Magnetization curves of an Ising model on the ABC-stacked triangular lattice, with J₁, J₂, J₃, J₄ and J₆

The infinite ABC-stacked triangular lattice consists of the integer points (x, y, z) with x − y ≡ z mod 3, with metric R² = x² + xy + y² + 4z². Each site has a spin σ = ±1, and H = Σ J σᵢσⱼ, counting each pair once, with couplings labelled by symmetry class.

class | R² | example | pairs per site
1 | 3 | (0,0,0) to (1,1,0) | 3
2 | 5 | (0,0,0) to (1,0,1) | 3
3 | 8 | (0,0,0) to (0,2,1) | 3
4 | 9 | (0,0,0) to (3,0,0) | 3
6 | 12 | (0,0,0) to (2,2,0) | 3

Bound the least energy per site E₀ at each magnetization M from 0 to 1, for (J₁, J₂, J₃, J₄, J₆) = (12, 5, −3, 1, 4), (8, 5, 2, 1, 1) and (8, −3, 6, 5, 3).

With spatial averages M = ⟨σ⟩ and C = ⟨σᵢσⱼ⟩, the energy per site is E = 3J₁C₁ + 3J₂C₂ + 3J₃C₃ + 3J₄C₄ + 3J₆C₆. An inequality that holds in every state of a small cluster can be averaged over all the cluster's symmetry images. That makes it a linear constraint on these moments in any configuration, periodic or not. Below, a, b, c, … are the values on a cluster's sites, in order, and brackets give the classes of their pairs. Coexisting domains of two structures attain the chord between their points (M, E). Kanamori's method proves a chord to be E₀ by writing E minus the chord as a sum of nonnegative terms.

For (12, 5, −3, 1, 4), E = 36C₁ + 15C₂ − 9C₃ + 3C₄ + 12C₆. A search of periodic cells suggests these structures, with moments (M, C₁, C₂, C₃, C₄, C₆):
I: σ = −1 only where y + 2z ≡ 0, 1 mod 4 (4-site cell); (0, −1/3, −1/3, 1/3, 1/3, −1/3); E = −23
II: σ = −1 only where y ≡ 0 mod 3 (3-site cell); (1/3, −1/3, 1/9, 1/9, 1, −1/3); E = −37/3
III: σ = −1 only where y + 2z ≡ 0 mod 4 (4-site cell); (1/2, 0, 0, 2/3, 1/3, 1/3); E = −1
IV: σ = −1 only where x + y + 2z ≡ 0 mod 5 (5-site cell); (3/5, 1/5, 1/5, 7/15, 7/15, 1/5); E = 49/5
V: σ = −1 only where 3x + 2y − z ≡ 0 mod 7 (7-site cell); (5/7, 3/7, 3/7, 13/21, 3/7, 3/7); E = 159/7
VI: σ = +1 everywhere; (1, 1, 1, 1, 1, 1); E = 57

On the triangle a (0,0,0), b (3,0,0), c (1,0,1) [ac in class 2; bc in 3; ab in 4], ⟨(a−b+c)²⟩ = 3 + 2C₂ − 2C₃ − 2C₄ ≥ 1, as the sum is odd, so L₁ = 1 + C₂ − C₃ − C₄ ≥ 0.
On the tetrahedron a (2,−1,0), b (0,0,0), c (1,1,0), d (1,0,1) [ab, ac, bc in 1; ad, bd, cd in 2], ⟨(a+b+c+d−1)²⟩ = 5 − 8M + 6C₁ + 6C₂ ≥ 1, so L₂ = 2 − 4M + 3C₁ + 3C₂ ≥ 0.
On the tetrahedron a (1,−2,0), b (3,0,0), c (−1,2,0), d (1,0,1) [ad, bd, cd in 3; ab, ac, bc in 6], ⟨(a+b+c−d−1)²⟩ = 5 − 4M − 6C₃ + 6C₆ ≥ 1, so L₃ = 2 − 2M − 3C₃ + 3C₆ ≥ 0.
On a (1,−2,0), b (2,−1,0), c (0,0,0), d (3,0,0), e (1,1,0), f (−1,2,0) [ab, ac, bc, bd, be, ce, cf, de, ef in 1; ae, bf, cd in 4; ad, af, df in 6], ⟨(a+b+c+d+e+f−1)²⟩ = 7 − 12M + 18C₁ + 6C₄ + 6C₆ ≥ 1, so L₄ = 1 − 2M + 3C₁ + C₄ + C₆ ≥ 0.
Chord I–II is exact, as E − (32M − 23) = 6L₁ + 3L₂ + L₃ + 9L₄ ≥ 0.
On a (2,−1,0), b (0,0,0), c (3,0,0), d (1,1,0), e (2,2,0) [ab, ac, ad, bd, cd, ce, de in 1; ae, bc in 4; be in 6], ⟨(a+b+c+d+e−2)²⟩ = 9 − 20M + 14C₁ + 4C₄ + 2C₆ ≥ 1, so L₅ = 4 − 10M + 7C₁ + 2C₄ + C₆ ≥ 0.
On the octahedron a (0,0,0), b (1,1,0), c (−1,2,0), d (1,0,1), e (−1,1,1), f (0,2,1) [ab, ac, bc, de, df, ef in 1; ad, ae, bd, bf, ce, cf in 2; af, be, cd in 3], ⟨(a+b+c+d+e+f−3)²⟩ = 15 − 36M + 12C₁ + 12C₂ + 6C₃ ≥ 1, so L₆ = 7 − 18M + 6C₁ + 6C₂ + 3C₃ ≥ 0.
Chord II–III is exact, as E − (68M − 35) = (21/5)L₁ + (6/5)L₂ + (14/5)L₃ + (18/5)L₅ + (6/5)L₆ ≥ 0.
On (0,0,0), (1,0,1) [in class 2], L₇ = ⟨(1−a)(1−b)⟩ = 1 − 2M + C₂ ≥ 0.
On (0,0,0), (1,1,0) [in class 1], L₈ = ⟨(1−a)(1−b)⟩ = 1 − 2M + C₁ ≥ 0.
On the centred hexagon a (2,−1,0), b (0,0,0), c (3,0,0), d (1,1,0), e (−1,2,0), f (2,2,0), g (0,3,0) [ab, ac, ad, bd, be, cd, cf, de, df, dg, eg, fg in 1; ae, af, bc, bg, cg, ef in 4; ag, bf, ce in 6], ⟨(a+b+c+d+e+f+g−4)²⟩ = 23 − 56M + 24C₁ + 12C₄ + 6C₆ ≥ 1, so L₉ = 11 − 28M + 12C₁ + 6C₄ + 3C₆ ≥ 0.
Chord III–IV is exact, as E − (108M − 55) = (7/2)L₃ + (1/2)L₆ + 12L₇ + 27L₈ + (1/2)L₉ ≥ 0.
On (0,0,0), (2,2,0) [in class 6], L₁₀ = ⟨(1−a)(1−b)⟩ = 1 − 2M + C₆ ≥ 0.
Chord IV–V is exact, as E − (113M − 58) = 3L₃ + 15L₇ + 30L₈ + (1/2)L₉ + (3/2)L₁₀ ≥ 0.
On (0,0,0), (3,0,0) [in class 4], L₁₁ = ⟨(1−a)(1−b)⟩ = 1 − 2M + C₄ ≥ 0.
Chord V–VI is exact, as E − (120M − 63) = 3L₃ + 15L₇ + 36L₈ + 3L₁₀ + 3L₁₁ ≥ 0.

So in a field, with energy E − hM, M = 0 for 0 < h < 32, M = 1/3 for 32 < h < 68, M = 1/2 for 68 < h < 108, M = 3/5 for 108 < h < 113, M = 5/7 for 113 < h < 120 and M = 1 for h > 120. A linear program at fixed M also bounds E₀, starting from the range that the one-site moment leaves each term alone (Fréchet's inequalities). The table gives its bound at the M of I, II, III, IV and V as larger clusters are admitted, and the worst gap there, relative to the 23 by which I beats a random arrangement with the same M, which has E = 0.

M | 0 | 1/3 | 1/2 | 3/5 | 5/7 | gap
each term alone (Fréchet) | −75 | −31 | −9 | 21/5 | 135/7 | 226%
plus L on ≤ 3 sites | −75 | −31 | −9 | 21/5 | 135/7 | 226%
plus L on ≤ 4 sites | −43 | −49/3 | −3 | 9 | 159/7 | 87%
plus L on ≤ 5 sites | −31 | −37/3 | −3/2 | 9 | 159/7 | 35%
plus L on ≤ 6 sites | −23 | −37/3 | −1 | 9 | 159/7 | 3.5%
plus L on ≤ 7 sites | −23 | −37/3 | −1 | 49/5 | 159/7 | 0

For (8, 5, 2, 1, 1), E = 24C₁ + 15C₂ + 6C₃ + 3C₄ + 3C₆. The candidates are:
I: M = 0, E = −11
II: M = 1/3, E = −11/3
III: M = 1/2, E = 6
IV: M = 3/5, E = 63/5
VII: σ = −1 only where 7x + 2y − z ≡ 0 mod 18 (6-site cell); (2/3, 1/3, 1/3, 1/3, 1/3, 5/9); E = 53/3
VIII: σ = −1 only where 2x − y ≡ 0 mod 7 (7-site cell); (5/7, 3/7, 3/7, 3/7, 3/7, 3/7); E = 153/7
VI: M = 1, E = 51

On the sites of L₆, ⟨(a+b+c+d+e+f−1)²⟩ = 7 − 12M + 12C₁ + 12C₂ + 6C₃ ≥ 1, so L₁₂ = 1 − 2M + 2C₁ + 2C₂ + C₃ ≥ 0.
Chord I–II is exact, as E − (22M − 11) = L₂ + 3L₄ + 6L₁₂ ≥ 0.
On the sites of L₄, ⟨(a+b+c+d+e+f−3)²⟩ = 15 − 36M + 18C₁ + 6C₄ + 6C₆ ≥ 1, so L₁₃ = 7 − 18M + 9C₁ + 3C₄ + 3C₆ ≥ 0.
Chord II–III is exact, as E − (58M − 23) = L₂ + 2L₆ + L₁₃ ≥ 0.
Chord III–IV is exact, as E − (66M − 27) = (1/2)L₃ + (5/2)L₆ + 3L₈ + (1/2)L₉ ≥ 0.
On a (1,−2,0), b (2,−1,0), c (0,0,0), d (3,0,0), e (1,1,0), f (−1,2,0), g (1,0,1) [ab, ac, bc, bd, be, ce, cf, de, ef in 1; bg, cg, eg in 2; ag, dg, fg in 3; ae, bf, cd in 4; ad, af, df in 6], ⟨(a+b+c+d+e+f+g−4)²⟩ = 23 − 56M + 18C₁ + 6C₂ + 6C₃ + 6C₄ + 6C₆ ≥ 1, so L₁₄ = 11 − 28M + 9C₁ + 3C₂ + 3C₃ + 3C₄ + 3C₆ ≥ 0.
Chord IV–VII is exact, as E − (76M − 33) = L₆ + 6L₇ + 9L₈ + L₁₄ ≥ 0.
On (0,0,0), (0,2,1) [in class 3], L₁₅ = ⟨(1−a)(1−b)⟩ = 1 − 2M + C₃ ≥ 0.
Chord VII–VIII is exact, as E − (88M − 41) = 12L₇ + 15L₈ + L₁₄ + 3L₁₅ ≥ 0.
Chord VIII–VI is exact, as E − (102M − 51) = 15L₇ + 24L₈ + 3L₁₀ + 3L₁₁ + 6L₁₅ ≥ 0.
So M = 0 for 0 < h < 22, M = 1/3 for 22 < h < 58, M = 1/2 for 58 < h < 66, M = 3/5 for 66 < h < 76, M = 2/3 for 76 < h < 88, M = 5/7 for 88 < h < 102 and M = 1 for h > 102. At M = 0 the linear program's bound, with Fréchet's inequalities always kept, drops from −11 to −12 without L₂, −57/4 without L₄ and −19 without L₁₂. No other single L matters there.

For (8, −3, 6, 5, 3), E = 24C₁ − 9C₂ + 18C₃ + 15C₄ + 9C₆. The candidates are:
IX: σ = −1 only where x + z ≡ 0 mod 2 (2-site cell); (0, −1/3, 1/3, −1, −1/3, 1); E = −25
X: σ = −1 only where x + 2y − z ≡ 0 mod 9 (3-site cell); (1/3, 1/9, 5/9, −1/3, −1/3, 1/9); E = −37/3
XI: σ = −1 only where 4x + y + 4z ≡ 0, 1 mod 8 (8-site cell); (1/2, 1/6, 1/2, 0, 1/6, 0); E = 2
XII: σ = −1 only where 2x − 3y − 2z ≡ 0, 3 mod 10 (10-site cell); (3/5, 1/3, 3/5, 1/5, 1/5, 1/5); E = 11
XIII: σ = −1 only where x − 2y − z ≡ 0 mod 7 (7-site cell); (5/7, 3/7, 13/21, 3/7, 3/7, 3/7); E = 159/7
VI: M = 1, E = 57

On the centred triangle a (0,0,0), b (3,0,0), c (1,1,0), d (0,3,0) [ac, bc, cd in 1; ab, ad, bd in 4], ⟨(a+b+c+d−1)²⟩ = 5 − 8M + 6C₁ + 6C₄ ≥ 1, so L₁₆ = 2 − 4M + 3C₁ + 3C₄ ≥ 0.
On the sites of L₂, ⟨(a+b+c−d−1)²⟩ = 5 − 4M + 6C₁ − 6C₂ ≥ 1, so L₁₇ = 2 − 2M + 3C₁ − 3C₂ ≥ 0.
On a (0,1,−1), b (2,−1,0), c (−2,1,0), d (0,3,0), e (0,−1,1), f (2,1,1), g (−2,3,1), k (0,1,2), add these lines, whose means follow the arrows:
  −(a + b + c + d + e + f + g + k) → −8M
  ab + ac + ad + be + bf + ce + cg + df + dg + ek + fk + gk → 12C₃
  bc + bd + cd + ef + eg + fg → 6C₆
Over 2⁸ states the least sum is −6, so L₁₈ = 3 − 4M + 6C₃ + 3C₆ ≥ 0.
Chord IX–X is exact, as E − (38M − 25) = 5L₁₆ + 3L₁₇ + 3L₁₈ ≥ 0.
On the sites of L₃, ⟨(a+b+c+d−1)²⟩ = 5 − 8M + 6C₃ + 6C₆ ≥ 1, so L₁₉ = 2 − 4M + 3C₃ + 3C₆ ≥ 0.
On the regular hexagon a (2,−1,0), b (0,0,0), c (3,0,0), d (−1,2,0), e (2,2,0), f (0,3,0) [ab, ac, bd, ce, df, ef in 1; ad, ae, bc, bf, cf, de in 4; af, be, cd in 6], ⟨(a+b+c+d+e+f−3)²⟩ = 15 − 36M + 12C₁ + 12C₄ + 6C₆ ≥ 1, so L₂₀ = 7 − 18M + 6C₁ + 6C₄ + 3C₆ ≥ 0.
Chord X–XI is exact, as E − (86M − 41) = (33/2)L₁₅ + 3L₁₇ + (1/2)L₁₉ + (5/2)L₂₀ ≥ 0.
Chord XI–XII is exact, as E − (90M − 43) = (3/2)L₁₀ + 18L₁₅ + 3L₁₇ + (5/2)L₂₀ ≥ 0.
Chord XII–XIII is exact, as E − ((205/2)M − 101/2) = (5/4)L₉ + (21/4)L₁₀ + (15/2)L₁₁ + 18L₁₅ + 3L₁₇ ≥ 0.
Chord XIII–VI is exact, as E − (120M − 63) = 15L₈ + 9L₁₀ + 15L₁₁ + 18L₁₅ + 3L₁₇ ≥ 0.
So M = 0 for 0 < h < 38, M = 1/3 for 38 < h < 86, M = 1/2 for 86 < h < 90, M = 3/5 for 90 < h < 205/2, M = 5/7 for 205/2 < h < 120 and M = 1 for h > 120. At M = 0 the linear program's bound drops from −25 to −35 without L₁₆, −34 without L₁₇ and −31 without L₁₈. No other single L matters there.

The searches whose results were kept took 0.2 s, with candidate clusters and inequalities already listed.